Bounds on the charge gap of a C₁₀H₁₀ non-Kekulé diradical with one square in the Pariser–Parr–Pople model

The molecule is C₁₀H₁₀, with the SMILES [CH2]C=CC1=CC(C=C[CH2])=C1. Its 10 carbons, numbered in that order, have one π orbital each, and the 10 bonds are 1–2–…–9, 4–10 and 6–10. The Hamiltonian is H = −t Σ hᵢⱼ + U Σ nᵢ↑nᵢ↓ + Σ Vᵢⱼ(nᵢ − 1)(nⱼ − 1), where hᵢⱼ = Σσ (c†ᵢσ cⱼσ + h.c.) hops along a bond. Here t = 2.4 eV and U = 11.13 eV. The geometry is idealized as flat, with bonds of 1.4 Å, regular rings, radial bonds from the rings and 120° angles in the chains; 1–2–3–4, 2–3–4–5, 10–6–7–8 and 6–7–8–9 are trans. The last sum has each pair of atoms once. At r Å apart, Vᵢⱼ is the Mataga–Nishimoto form U/(1 + Ur/14.4) rounded to 0.01 eV, which at the shortest distances gives 5.35 eV at 1.40 Å, 4.40 eV at 1.98 Å and 3.87 eV at 2.425 Å.

E(N) is the lowest energy of this finite lattice model with N π electrons and any spin. We bound Δ = E(11) + E(9) − 2E(10), the model's ionization energy less its electron affinity.

Bounds are rounded outwards (lower ones down, upper ones up). Differences and percentages come from the printed numbers.

The Hückel levels are ±5.527, ±3.883, ±3.127, ±1.483 and 0 (twice) eV, so 10 free electrons leave an open shell, with two in the two orbitals at 0 eV. The interaction alone is least for occupations such as 1111111110, 1111111111 and 2111111111, with 9, 10 and 11 electrons. The graph is bipartite, so particle–hole symmetry gives E(11) = E(9) + 11.13 eV.

energy | N = 9 | N = 10 | N = 11 | second difference
free electrons | −28.040 | −28.040 | −28.040 | 0.000
least interaction energy | 0 | 0 | 11.13 | 11.13
best determinant found (upper bounds) | −17.582 | −15.403 | −6.452 | 6.772
Lanczos vector (upper bounds) | −19.497 | −16.986 | −8.367 | 6.108

The Lanczos vectors have spins 1/2, 1 and 1/2. To prove Δ > 0, lower bounds on E(9) and E(11) must add up to more than 2×(−16.986) = −33.972 eV. For each N we minimize ⟨H⟩ over moments for which ⟨A†B⟩ is a positive semidefinite matrix and ⟨A†(Σnᵢ − N)⟩ = 0, averaging over the symmetry (1↔9, 2↔8, 3↔7, 4↔6, 5↔10), and verify the dual solution in interval arithmetic. For N = 9 and 11 every multiplet has a member with total Sᶻ = ½, so that is fixed too. Rung 0 draws A and B from 1, cᵢσ, nᵢ, nᵢ↑nᵢ↓, cᵢ↑cᵢ↓ and the spins Sᵢ, and each later rung adds a family, all together with adjoints, spin-rotated images and i ↔ j.

rung | added | most moments | seconds | E(9) ≥ | E(10) ≥ | E(11) ≥ | Δ ≥ | Δ ≤
0 | – | 325 | 0.4 | −29.104 | −28.040 | −17.974 | −13.106 | 28.216
1 | nᵢ↓cᵢ↑ on the 10 atoms | 465 | 0.7 | −23.103 | −20.168 | −11.973 | −1.104 | 12.472
2 | c†ᵢσ cⱼσ′ and cᵢσ cⱼσ′ on the 10 bonds | 1221 | 6.9 | −21.667 | −18.964 | −10.537 | 1.768 | 10.064
3 | Sᶻᵢcⱼ↑ + S⁻ᵢcⱼ↓ on the 10 bonds | 1683 | 10 | −20.804 | −17.907 | −9.674 | 3.494 | 7.950
4 | nᵢcⱼ↑ on the 10 bonds | 2427 | 30 | −20.578 | −17.726 | −9.448 | 3.946 | 7.588
5 | c†ⱼ↓cᵢ↑cᵢ↓ on the 10 bonds | 3423 | 62 | −20.389 | −17.656 | −9.259 | 4.324 | 7.448

Rung 2 is the first to prove Δ > 0. By the last, 10 electrons are favoured over both 9 and 11 for every chemical potential between −16.986 + 20.389 = 3.403 and −9.259 + 16.986 = 7.727 eV. The last brackets on the three energies are 0.892, 0.670 and 0.892 eV wide, which makes that on Δ 3.124 eV wide, or 51% of the trial states' |Δ|.

Rung 4 gives these bounds when it is told less about the sector.

rung 4 with | E(9) ≥ | E(10) ≥ | E(11) ≥ | Δ ≥ | Δ ≤
no condition on Sᶻ | −20.682 | −17.726 | −9.552 | 3.738 | 7.588
only ⟨Σnᵢ⟩ = N | −20.682 | −17.726 | −9.552 | 3.738 | 7.588

These are some of the last rung's uncertified moments, with the symmetry-averaged trial states' in brackets.

moment | N = 9 | N = 10 | N = 11
⟨n₁⟩ | 0.861 (0.854) | 1.000 (1.000) | 1.139 (1.146)
⟨n₂⟩ | 0.945 (0.965) | 1.000 (1.000) | 1.055 (1.035)
⟨n₃⟩ | 0.856 (0.812) | 1.000 (1.000) | 1.144 (1.188)
⟨n₄⟩ | 0.929 (0.946) | 1.000 (1.000) | 1.071 (1.054)
⟨n₅⟩ | 0.908 (0.923) | 1.000 (1.000) | 1.092 (1.077)
Σ⟨nᵢ↑nᵢ↓⟩ | 1.008 (1.136) | 1.276 (1.321) | 2.008 (2.136)

For the plain Hubbard model on the same graph, in units of t, rung 4 gives:

model | E(9) | E(10) | E(11) | Δ ≥ | trial Δ | Δ ≤
Hubbard, U = 1t | [−10.019, −9.939] | [−9.670, −9.571] | [−9.019, −8.939] | 0.104 | 0.264 | 0.462
Hubbard, U = 2t | [−8.758, −8.539] | [−8.046, −7.836] | [−6.758, −6.539] | 0.156 | 0.594 | 1.014
Hubbard, U = 4t | [−7.068, −6.599] | [−5.773, −5.428] | [−3.068, −2.599] | 0.720 | 1.658 | 2.348